Frustrating spins 1 on a 7-site fragment of the face-centred cubic lattice

All 7 sites have spin s = 1. H = Σ J Sᵢ·Sⱼ over 12 bonds:
J = 4 on 1–3, 2–3, 4–6, 5–7, 6–7
J = 1 on 1–4, 2–4, 3–5, 3–6
J = x on 1–2, 3–4, 5–6
As x rises from 0, bound the first point x* at which the ground state's total spin changes.

Bounds are rounded outwards (lower ones down, upper ones up), and the intercepts and slopes of the states' lines are rounded up. Percentages come from the printed bounds.

Write H = A + xB. For x ≤ 0, Lieb–Mattis applies to the sublattices {1,2,5,6} and {3,4,7}, of spins 4×1 = 4 and 3×1 = 3, so S = 1. Let E be the lowest energy with S = 1, and F that of the other 7 sectors. Certified diagonalization (<0.1 s) gives, at x = 0:
S | multiplets | energy ≥ | slope ⟨B⟩ ≤
0 | 36 | −30.109 | 2.401
1 | 91 | −33.008 | 2.744
2 | 105 | −29.556 | 2.409
3 | 84 | −23.756 | 2.223
4 | 49 | −15.222 | 2.431
The 3 sectors left out have energy ≥ −4.508.

Split B into solvable pieces:
  S₁·S₂ ≥ −1×(1 + 1) = −2
  S₃·S₄ ≥ −1×(1 + 1) = −2
  S₅·S₆ ≥ −1×(1 + 1) = −2
So B ≥ −2 − 2 − 2 = −6. By Weyl, F ≥ −30.109 − 6x while E's state at x = 0 gives E ≤ −33.007 + 2.744x, so x* ≥ 2.898/8.744 ≥ 0.331.

E and F are concave, so they lie above their chords and below their states' lines ⟨A⟩ + x⟨B⟩. The spin holds while one of E's lines is under F's chords, and has changed once one of F's lines is under E's chords. A coarse scan first finds the spin changed at x = 5, so start there.
x = 5: E ≥ −33.5 with line −16.265 − 3.446x, and F ≥ −35.009 (S = 0) with line −11.478 − 4.706x.
  −33.007 + 2.744x minus F's chord is −2.898 at 0 and 15.722 at 5, so x* ≥ 5×2.898/18.62 ≥ 0.77.
  −11.478 − 4.706x minus E's chord is 21.53 at 0 and −1.508 at 5, so x* ≤ 5×21.53/23.038 ≤ 4.68.
x = 3: E ≥ −27.595 with line −20.996 − 2.199x, and F ≥ −27.575 (S = 0) with line −24.608 − 0.988x.
  −33.007 + 2.744x minus F's chord is −2.898 at 0 and 2.8 at 3, so x* ≥ 3×2.898/5.698 ≥ 1.52.
  −11.478 − 4.706x minus E's chord is 1.999 at 3 and −1.508 at 5, so x* ≤ 3 + 2×1.999/3.507 ≤ 4.15.
x = 2: E ≥ −27.838 with line −32.484 + 2.324x, and F ≥ −27.128 (S = 0) with line −27.096 − 0.015x.
  [0, 2] is safe: at worst, at 2, −27.836 < −27.128.
  −32.484 + 2.324x minus F's chord is −0.708 at 2 and 2.063 at 3, so x* ≥ 2 + 1×0.708/2.771 ≥ 2.25.
x = 2.5: E ≥ −26.741 with line −31.843 + 2.042x, and F ≥ −27.231 (S = 0) with line −26.181 − 0.419x.
  −31.843 + 2.042x minus F's chord is −0.631 at 2 and 0.493 at 2.5, so x* ≥ 2 + 0.5×0.631/1.124 ≥ 2.280.
  −26.181 − 0.419x minus E's chord is 0.819 at 2 and −0.4875 at 2.5, so x* ≤ 2 + 0.5×0.819/1.3065 ≤ 2.314.
x = 2.3: E ≥ −27.1624 with line −32.1585 + 2.1723x, and F ≥ −27.1652 (S = 0) with line −26.611 − 0.2409x.
  −32.1585 + 2.1723x minus F's chord is −0.6859 at 2 and 0.00299 at 2.3, so x* ≥ 2 + 0.3×0.6859/0.68889 ≥ 2.2986.
  −26.611 − 0.2409x minus E's chord is 0.7452 at 2 and −0.00267 at 2.3, so x* ≤ 2 + 0.3×0.7452/0.74787 ≤ 2.2990.

So 2.2986 ≤ x* ≤ 2.2990. The width is 0.017% of the lower end, and Weyl's bound reached 14% of that end. To first order in x, S = 0 would cross at (−30.109 + 33.008)/(2.744 − 2.401) ≈ 8.45. Classical spins start to cant near 2.21. Further diagonalization finds a ground state with S = 0 at x = 2.31; S = 1 at x = 3; S = 0 at x = 5; S = 1 at x = 10.